Weighted Anderson clusters for the spin-(½, 1) Heisenberg chain with four-spin exchange

Each cell n ∈ ℤ has spins aₙ and bₙ of lengths ½ and 1 (ħ = 1), and

H = Σₙ [aₙ·bₙ + bₙ·aₙ₊₁ − 0.1 [(aₙ·bₙ)(aₙ₊₁·bₙ₊₁) + (bₙ·aₙ₊₁)(bₙ₊₁·aₙ₊₂)]].

Bound the ground-state energy per cell, e, by sharing each coupling among its copies in a finite cluster, equally and then optimally.

Gaps come from the printed, rounded bounds.

If the translates of K add up to H, then e is at least K's lowest level. All bounds are verified and rounded outwards. On the consecutive sites b₁, a₂, b₂, a₃, b₃ (written b₁…b₃), equal shares give

K = (1/2) (a₂·b₂ + a₃·b₃ + b₁·a₂ + b₂·a₃) − (1/10) [(a₂·b₂)(a₃·b₃) + (b₁·a₂)(b₂·a₃)].

The sectors of K begin at −1.234 for total spin 0 (4 multiplets), −1.435 for 1 (9), −1.5942 for 2 (8), −0.301 for 3 (4) and 0.95 for 4 (1). So e ≥ −1.595.

The lowest multiplet has ⟨a₂·b₂⟩ = −0.71 and ⟨a₃·b₃⟩ = −0.77; ⟨b₁·a₂⟩ = −0.77 and ⟨b₂·a₃⟩ = −0.71. To first order, moving part of a positive coupling to a copy with a higher mean raises the level. Optimizing and rounding gives

K = 0.54 a₂·b₂ + 0.46 a₃·b₃ + 0.46 b₁·a₂ + 0.54 b₂·a₃ − 0.1 (a₂·b₂)(a₃·b₃) − 0.1 (b₁·a₂)(b₂·a₃).

The sectors of K begin at −1.270 for total spin 0, −1.440 for 1, −1.5921 for 2, −0.331 for 3 and 0.95 for 4. So e ≥ −1.593.

Matrix-product states of bond dimension χ give e ≤ −1.555 (χ = 2), −1.5650 (χ = 4) and −1.5653 (χ = 8 to 48). For 8 of the 13 clusters tried, picked by their results, the table has the lower bound with equal shares, that level's total spin, and the bound with optimized shares. A gap is the distance to −1.5653 as a fraction of |e| ≈ 1.5653.

cluster | spins | states | equal shares | total spin | gap | optimized | gap | time
b₁…b₃ | 5 | 108 | −1.595 | 2 | 1.9% | −1.593 | 1.8% | 0.01 s
a₁…b₃ | 6 | 216 | −1.678 | 3/2 | 7.2% | −1.591 | 1.6% | 0.09 s
b₁…b₄ | 7 | 648 | −1.585 | 5/2 | 1.3% | −1.5752 | 0.63% | 0.3 s
a₁…b₄ | 8 | 1296 | −1.646 | 2 | 5.2% | −1.5747 | 0.60% | 0.8 s
a₁…a₅ | 9 | 2592 | −1.689 | 3/2 | 7.9% | −1.5743 | 0.57% | 2 s
b₁…b₅ | 9 | 3888 | −1.580 | 3 | 0.94% | −1.5706 | 0.34% | 7 s
a₁…b₅ | 10 | 7776 | −1.627 | 5/2 | 3.9% | −1.5704 | 0.33% | 9 s
a₁…a₆ | 11 | 15552 | −1.664 | 2 | 6.3% | −1.5703 (unconverged) | 0.32% | 15 s

So −1.5703 ≤ e ≤ −1.5653. The lower bound comes from the row a₁…a₆, by a separate certificate that is not printed. Optimized, b₁…b₄ already beats the −1.580 of nine spins with equal shares. On a₁…a₅ optimizing gains 0.1147. With the rest kept equal, reweighting aₙ·bₙ and bₙ·aₙ₊₁ alone recovers 93% of the unrounded gain; (aₙ·bₙ)(aₙ₊₁·bₙ₊₁) and (bₙ·aₙ₊₁)(bₙ₊₁·aₙ₊₂) alone, 46% (separate gains need not add up).

On a₁…b₅, the rounded shares below, listed from left to right, prove e ≥ −1.5707. This cluster's −1.5704 in the table above uses the shares before rounding. At the optimum, some state of the lowest level gives all copies of a term one mean. The means are uncertified.

term | copies' means at equal shares | new shares | common mean at the optimum | trial state
aₙ·bₙ | −0.98, −0.64, −0.62, −0.63, −0.69 | 0.01, 0.2, 0.59, 0.3, −0.1 | −0.728 | −0.727
bₙ·aₙ₊₁ | −0.78, −0.81, −0.81, −0.78 | −0.08, 0.33, 0.58, 0.17 | −0.729 | −0.727
(aₙ·bₙ)(aₙ₊₁·bₙ₊₁) | 0.64, 0.43, 0.43, 0.48 | 0.01, 0.15, −0.06, −0.2 | 0.566 | 0.561
(bₙ·aₙ₊₁)(bₙ₊₁·aₙ₊₂) | 0.66, 0.69, 0.66 | −0.21, −0.04, 0.15 | 0.568 | 0.561

Periodic rings have the uncertified energies per cell −1.5679 for 4 cells (inside [−1.5703, −1.5653]), −1.5660 for 5 (inside) and −1.5655 for 6 (inside).

With coupling J on (aₙ·bₙ)(aₙ₊₁·bₙ₊₁) and (bₙ·aₙ₊₁)(bₙ₊₁·aₙ₊₂), the cluster b₁…b₃ has these rounded best shares. The upper bounds use χ ≤ 16.

J | equal-share bound | shares of aₙ·bₙ | bₙ·aₙ₊₁ | e ≥ | e ≤
−0.05 | −1.536 | 0.54, 0.46 | 0.46, 0.54 | −1.534 | −1.509
−0.15 | −1.654 | 0.54, 0.46 | 0.46, 0.54 | −1.652 | −1.621
−0.2 | −1.714 | 0.55, 0.45 | 0.45, 0.55 | −1.713 | −1.678
−0.3 | −1.837 | 0.55, 0.45 | 0.45, 0.55 | −1.836 | −1.792